Local-energy lower bounds in the S sector of charges −2, −1, +5 with masses 6, 1, ∞

Particles 1, 2 and 3 have charges −2, −1, +5 and masses 6, 1, ∞, and move in continuous space. With ħ = 1,
H = p₁²/12 + p₂²/2 − 10/r₁ − 5/r₂ + 2/r₁₂,
where r₁ and r₂ are measured from particle 3.
The S sector has L = 0 and even parity. Its continuum starts at E∞ = −300, the 1s energy of the pair (1, 3). Bound the bottom E₁ of its spectrum from below without knowing any higher level, with gaps relative to the binding energy B = E∞ − E₁.

Bounds and the final range are rounded outwards (lower ends down, upper ends up). Gaps come from the printed numbers.

Barta's inequality. Take φ = exp(−S), which needn't be normalizable. Writing ψ = φf gives ⟨H⟩ = ∫ |φ|² Σᵢ|∇ᵢf|²/(2mᵢ) + ⟨Hφ/φ⟩, so E₁ is at least the infimum of the local energy Hφ/φ = V + Σᵢ(ΔᵢS − |∇ᵢS|²)/(2mᵢ). The poles of the potential V cancel if S's slope in each distance is exactly that pair's reduced mass times its attraction, here 6 × 10, 1 × 5 and −(6/7) × 2. That gives S₀ = 60r₁ + 5r₂ − (12/7)r₁₂ and, with θᵢ the angle at particle i,
Hφ/φ = −4399/14 + (120/7) cos θ₁ + (60/7) cos θ₂.
This is least on a straight line, since a stationary triangle would need all three cosines' coefficients to share a strict sign. With particle 1, 2 or 3 in the middle it is −4519/14, −4279/14 or −288.5, so E₁ ≥ −4519/14. Dropping the repulsion gives −312.5, which is better. From above, 111 Hylleraas terms give E₁ ≤ −304.531, which sets the scale B ≈ 4.531.

Cubic corrections. Take S = S₀ + P/(ℓ² + r₁² + r₂²) with ℓ = 0.06, where the cubic P leaves those slopes unchanged wherever two particles meet. Hφ/φ is concave in P, so the best P solves a convex problem. Its terms were dropped one at a time, always the one least missed on a sample of triangles. The table admits them in the reverse order, and gives the best bound so far:
term added | E₁ ≥ | gap/B
r₂(r₁² − r₁₂²) | −4519/14 | 4.0
r₂² | −316.8 | 2.7
r₁³ | −308.59 | 0.90
r₂³ | −307.94 | 0.75
r₁² | −306.4 | 0.41
r₁₂³ | −306.38 | 0.41
[r₁r₂(r₁ + r₂ − r₁₂) + r₁₂(r₁² + r₂²)/2] | −305.67 | 0.25
r₁(r₂² − r₁₂²) | −305.288 | 0.17
r₁₂² | −305.2 | 0.15
r₁₂(r₁² − r₂²) | −305.185 | 0.14
With all the terms, ℓ = 0.02 gives −305.58, ℓ = 0.1 gives −305.374, ℓ = 0.3 gives −307.17 and ℓ = 0.7 gives −309.33.

Certificates. Clearing denominators turns Hφ/φ − E into a polynomial of degree 11, and its Bernstein coefficients are checked to be nonnegative on boxes of size and shape that cover all triangles, however large. With P's coefficients rounded, which can cost a little,
P = 0.3r₂² − 1.2r₂(r₁² − r₁₂²) proves E₁ ≥ −317;
P = 0.042r₂² − 6.6r₁³ − 0.86r₂(r₁² − r₁₂²) proves E₁ ≥ −308.66;
P = 0.166r₁² + 0.0896r₂² − 2.66r₁³ − 1.36r₂³ − 0.67r₁₂³ − 1.64r₂(r₁² − r₁₂²) + 0.877[r₁r₂(r₁ + r₂ − r₁₂) + r₁₂(r₁² + r₂²)/2] proves E₁ ≥ −305.71. On a few triangles, the local energy of S₀ compares as follows with that for the last P, whose three parts use the unrounded slopes:
r₁, r₂, r₁₂ | Hφ/φ for S₀ | S's three slopes | V | terms linear in S | quadratic term | Hφ/φ
0.02, 0.04, 0.02 | −322.8 | 60.4, 5.13, −1.36 | −525.0 | 551.9 | −325.0 | −298.1
0.02, 0.04, 0.06 | −288.5 | 60.2, 5.99, −1.57 | −591.7 | 617.1 | −296.1 | −270.7
0.02, 0.1, 0.08 | −322.8 | 60.1, 4.07, −0.558 | −525.0 | 532.3 | −313.0 | −305.7
0.02, 0.1, 0.12 | −288.5 | 59.8, 4.59, −0.770 | −533.33 | 529.10 | −297.63 | −301.86
0.04, 0.02, 0.02 | −305.6 | 59.7, 5.28, −1.59 | −400.0 | 409.6 | −304.9 | −295.3
0.04, 0.06, 0.08 | −294.9 | 59.3, 5.50, −1.37 | −308.3 | 308.1 | −293.9 | −294.1
0.04, 0.2, 0.2 | −304.1 | 59.7, 3.76, −0.342 | −265.0 | 263.7 | −303.0 | −304.3
0.1, 0.04, 0.08 | −301.0 | 57.7, 5.73, −1.77 | −200.0 | 204.7 | −283.0 | −278.3

What holds the cubic bound down at ℓ = 0.06. The dual optimum (uncertified) is a distribution over the triangles where Hφ/φ is least. Each row merges nearby triangles and shows the heaviest:
weight | r₁, r₂, r₁₂
70% | infinitely large, as ≈ 0 : 1.00 : 1.00 (flat)
22% | 0.027, 0.107, 0.118
5% | 0.0056, 0.0887, 0.0831 (flat)
1% | 0.0320, 0.0368, 0.0048 (flat)
1% | infinitely large, as 0.09 : 1.00 : 0.91 (flat)
1% | all others

Higher degrees. Take S = S₀ + P/(ℓ² + r₁² + r₂²)ⁿ, with P of degree 2n + 1 and ℓ from a coarse scan:
n | coefficients | ℓ | E₁ ≥ | gap/B | seconds
1 | 10 | 0.06 | −305.185 | 0.14 | 1
2 | 40 | 0.5 | −305.342 | 0.18 | 10
3 | 98 | 0.5 | −304.743 | 0.047 | 90
n = 2 gains nothing. That reflects the search and its choice of ℓ, since at equal ℓ its functions include those of lower n.
So −304.743 ≤ E₁ ≤ −304.531. The binding energy lies between 4.531 and 4.743.